From D towards DQG, one inequality at a time: the ethynylperoxy radical (HCCOO), (5e, 4o)

The model geometry is planar Cs, with these bond lengths in Å: O1–O2 1.32; C1–O2 1.31; C1–C2 1.21; C2–H 1.07. Angles: O2–C1–C2 180°, C1–C2–H 180°, O1–O2–C1 116°. H is the Coulomb Hamiltonian of 5 electrons in the 4 natural orbitals of a ²A″ CASSCF/cc-pVDZ solution, with 12 inner orbitals (12 a′) kept full. This finite model is defined by its integrals in double precision, and its lower bounds say nothing about the continuum.

Orbitals (Cs labels; main atomic weights):
1 (a″): π(O1–O2, C1–O2); O2 2p 85%, O1 2p 10%
2 (a″): π(C1–C2); C2 2p 54%, C1 2p 44%
3 (a″): O1 2pπ
4 (a″): π*(C1–C2); C1 2p 51%, C2 2p 45%

The determinant Φ with occupations |2210⟩ and unpaired spins up lies at −225.8198 hartree. E is H's lowest doublet eigenvalue, in millihartree (mEh) from there, and −E will be called the correlation energy. Starting from the D lower bound, how much does each short violated inequality of type Q or G buy?

Energy bounds are rounded outwards (lower ones down, upper ones up). The gaps and percentages that follow come from the printed numbers.

⟨H⟩ is linear in the one- and two-electron density matrices (the moments), so its minimum under conditions that every state obeys is a lower bound, here certified in interval arithmetic. The minimizing moments are called the optimum. With annihilators a, occupations n = a†a and their total N, ⟨B†B⟩ ≥ 0 for any linear combination B of monomials aa (D), a†a† (Q) or a†a (G). With S_z = S = 1/2, the sum rules are ⟨X(N↑ − 3)⟩ = ⟨X(N↓ − 2)⟩ = ⟨XS₊⟩ = 0 for X = 1 or a†a.

Full CI (20 ²A″ functions) gives a state Ψ with the leading weights |2210⟩ 0.972, |2012⟩ 0.026, |2021⟩ 0.00069, |2111⟩ 0.00044, |2102⟩ 0.00041, |1121⟩ 0.00032 and occupations 1.999, 1.946, 1.001, 0.054. Ψ proves E ≤ −23.9701 and is numerically exact, so a lower bound's gap to that is its own slack. D gives E ≥ −1084.5, a gap of 4424% of the correlation energy, and DQG gives E ≥ −23.9808 (0.045%, in 0.05 s). Each step below finds a few monomials that expose a violation in the last optimum, imposes the condition on all their combinations (a small block of its matrix), and minimizes again. Progress is given as a share of the way from D to DQG. Moments are uncertified, and those of the D optimum include the occupations 2.404, 2.405, 0.074, 0.117.

Step 1. The optimum violates G on orbitals 1 [π(O1–O2, C1–O2)] and 2 [π(C1–C2)]. For B = a†₂↑a₁↓, B†B = n₁↓(1−n₂↑) = n₁↓ − n₁↓n₂↑ has the mean 0.026 in Ψ, but −1.783 in that optimum. Then E ≥ −866.1, up by 218.4, and 21% of the way.

Step 2. The optimum violates G on orbitals 1 [π(O1–O2, C1–O2)] and 2 [π(C1–C2)]. For B = a†₁↑a₂↓, B†B = (1−n₁↑)n₂↓ = n₂↓ − n₁↑n₂↓ has the rounded mean 0.000 in Ψ, but −1.073 in that optimum. Then E ≥ −824.9, up by 41.2, and 24% of the way.

Step 3. The optimum violates G on orbitals 1 [π(O1–O2, C1–O2)], 2 [π(C1–C2)] and 3 [O1 2pπ]. Take B₁ = a†₃↑a₂↑ and B₂ = a†₁↑a₂↑.
rounded mean of | Ψ | after step 2
B₁†B₁ = n₂↑(1−n₃↑) = n₂↑ − n₂↑n₃↑ | 0.001 | 0.065
B₂†B₂ = (1−n₁↑)n₂↑ = n₂↑ − n₁↑n₂↑ | 0.000 | −0.063
B₁†B₂ = −n₂↑a†₁↑a₃↑ | 0.000 | 0.974
The last column's −0.063 for B₂ is already impossible, and the cross term makes it worse. For B = B₁ − B₂, ⟨B†B⟩ = 0.065 − 0.063 − 2×0.974 = −1.946, against 0.001 in Ψ. Then E ≥ −782.5, up by 42.4, and 28% of the way.

Step 4. The optimum violates G on orbitals 1 [π(O1–O2, C1–O2)], 2 [π(C1–C2)] and 3 [O1 2pπ]. Take B₁ = a†₂↑a₃↓ and B₂ = a†₁↑a₃↓.
rounded mean of | Ψ | after step 3
B₁†B₁ = (1−n₂↑)n₃↓ = n₃↓ − n₂↑n₃↓ | 0.001 | −0.168
B₂†B₂ = (1−n₁↑)n₃↓ = n₃↓ − n₁↑n₃↓ | 0.000 | −0.306
B₁†B₂ = −n₃↓a†₁↑a₂↑ | 0.000 | 0.798
The last column's −0.306 for B₂ is already impossible, and the cross term makes it worse. For B = B₁ − B₂, ⟨B†B⟩ = −0.168 − 0.306 − 2×0.798 = −2.070, against 0.001 in Ψ. Then E ≥ −677.1, up by 105.4, and 38% of the way.

Step 5. The optimum violates G on orbitals 2 [π(C1–C2)] and 3 [O1 2pπ]. For B = a†₃↑a₂↓, B†B = n₂↓(1−n₃↑) = n₂↓ − n₂↓n₃↑ has the rounded mean 0.000 in Ψ, but −0.409 in that optimum. Then E ≥ −638.4, up by 38.7, and 42% of the way.

Step 6. The optimum violates G on orbitals 1 [π(O1–O2, C1–O2)] and 3 [O1 2pπ]. Take B₁ = a†₁↑a₁↓ and B₂ = a†₃↑a₁↓.
rounded mean of | Ψ | after step 5
B₁†B₁ = (1−n₁↑)n₁↓ = n₁↓ − n₁↑n₁↓ | 0.000 | 0.172
B₂†B₂ = n₁↓(1−n₃↑) = n₁↓ − n₁↓n₃↑ | 0.001 | −0.083
B₁†B₂ = −n₁↓a†₃↑a₁↑ | 0.000 | 0.661
The last column's −0.083 for B₂ is already impossible, and the cross term makes it worse. For B = B₁ − B₂, ⟨B†B⟩ = 0.172 − 0.083 − 2×0.661 = −1.233, against 0.001 in Ψ. Then E ≥ −587.2, up by 51.2, and 47% of the way.

Step 7. The optimum violates G on orbitals 1 [π(O1–O2, C1–O2)], 2 [π(C1–C2)] and 3 [O1 2pπ]. Take B₁ = a†₁↑a₃↑ and B₂ = a†₂↑a₃↑.
rounded mean of | Ψ | after step 6
B₁†B₁ = (1−n₁↑)n₃↑ = n₃↑ − n₁↑n₃↑ | 0.000 | 0.288
B₂†B₂ = (1−n₂↑)n₃↑ = n₃↑ − n₂↑n₃↑ | 0.026 | −0.096
B₁†B₂ = −n₃↑a†₂↑a₁↑ | 0.000 | 0.526
The last column's −0.096 for B₂ is already impossible, and the cross term makes it worse. For B = B₁ − B₂, ⟨B†B⟩ = 0.288 − 0.096 − 2×0.526 = −0.860, against 0.026 in Ψ. Then E ≥ −561.7, up by 25.5, and 49% of the way.

Step 8. The optimum violates Q on orbitals 1 [π(O1–O2, C1–O2)], 2 [π(C1–C2)] and 3 [O1 2pπ]. Take B₁ = a†₁↓a†₃↑ and B₂ = a†₂↑a†₂↓.
rounded mean of | Ψ | after step 7
B₁†B₁ = (1−n₁↓)(1−n₃↑) = 1 − n₁↓ − n₃↑ + n₁↓n₃↑ | 0.000 | 0.030
B₂†B₂ = (1−n₂↑)(1−n₂↓) = 1 − n₂↑ − n₂↓ + n₂↑n₂↓ | 0.026 | −0.042
B₁†B₂ = a₃↑a₁↓a†₂↑a†₂↓ = a†₂↑a†₂↓a₃↑a₁↓ | −0.001 | −0.476
The last column's −0.042 for B₂ is already impossible, and the cross term makes it worse. For B = B₁ + B₂, ⟨B†B⟩ = 0.030 − 0.042 − 2×0.476 = −0.964, against 0.024 in Ψ. Then E ≥ −544.0, up by 17.7, and 51% of the way.

Step 9. The optimum violates G on orbitals 1 [π(O1–O2, C1–O2)], 2 [π(C1–C2)] and 4 [π*(C1–C2)]. Take B₁ = a†₁↑a₂↑ and B₂ = a†₁↑a₄↑.
rounded mean of | Ψ | after step 8
B₁†B₁ = (1−n₁↑)n₂↑ = n₂↑ − n₁↑n₂↑ | 0.000 | 0.000
B₂†B₂ = (1−n₁↑)n₄↑ = n₄↑ − n₁↑n₄↑ | 0.000 | −0.105
B₁†B₂ = (1 − n₁↑)a†₂↑a₄↑ | 0.000 | −0.443
The last column's −0.105 for B₂ is already impossible, and the cross term makes it worse. For B = B₁ + B₂, ⟨B†B⟩ = 0.000 − 0.105 − 2×0.443 = −0.991, against 0.000 in Ψ. Then E ≥ −528.8, up by 15.2, and 52% of the way.

Step 10. The optimum violates Q on orbitals 1 [π(O1–O2, C1–O2)] and 3 [O1 2pπ]. Take B₁ = a†₁↓a†₃↑ and B₂ = a†₃↑a†₃↓.
rounded mean of | Ψ | after step 9
B₁†B₁ = (1−n₁↓)(1−n₃↑) = 1 − n₁↓ − n₃↑ + n₁↓n₃↑ | 0.000 | 0.010
B₂†B₂ = (1−n₃↑)(1−n₃↓) = 1 − n₃↑ − n₃↓ + n₃↑n₃↓ | 0.000 | 0.008
B₁†B₂ = (1 − n₃↑)a†₃↓a₁↓ | 0.000 | −0.431
In the last column the cross term's size exceeds the Cauchy–Schwarz limit √(0.010×0.008) = 0.009. For B = B₁ + B₂, ⟨B†B⟩ = 0.010 + 0.008 − 2×0.431 = −0.844, against 0.000 in Ψ. Then E ≥ −484.6, up by 44.2, and 57% of the way.

Some later steps, taken in the same way:
step | type | the block's lowest eigenvalue | E ≥ | of the way | gap over −E
15 | G | −0.53 | −307.1 | 73% | 1181%
20 | Q | −0.24 | −258.1 | 78% | 977%
30 | G | −0.22 | −183.4 | 85% | 665%
40 | G | −0.37 | −118.9 | 91% | 396%

At step 10, withdrawing the block of step 1, 2, 3, 4, 5, 6, 7, 8, 9 or 10 would cost 12.2, 69.6, 5.8, 15.1, 49.9, 8.1, 7.7, 15.5, 38.9 or 44.2 mEh. After step 40, the whole matrices still have an eigenvalue of −0.46 in Q and −0.70 in G.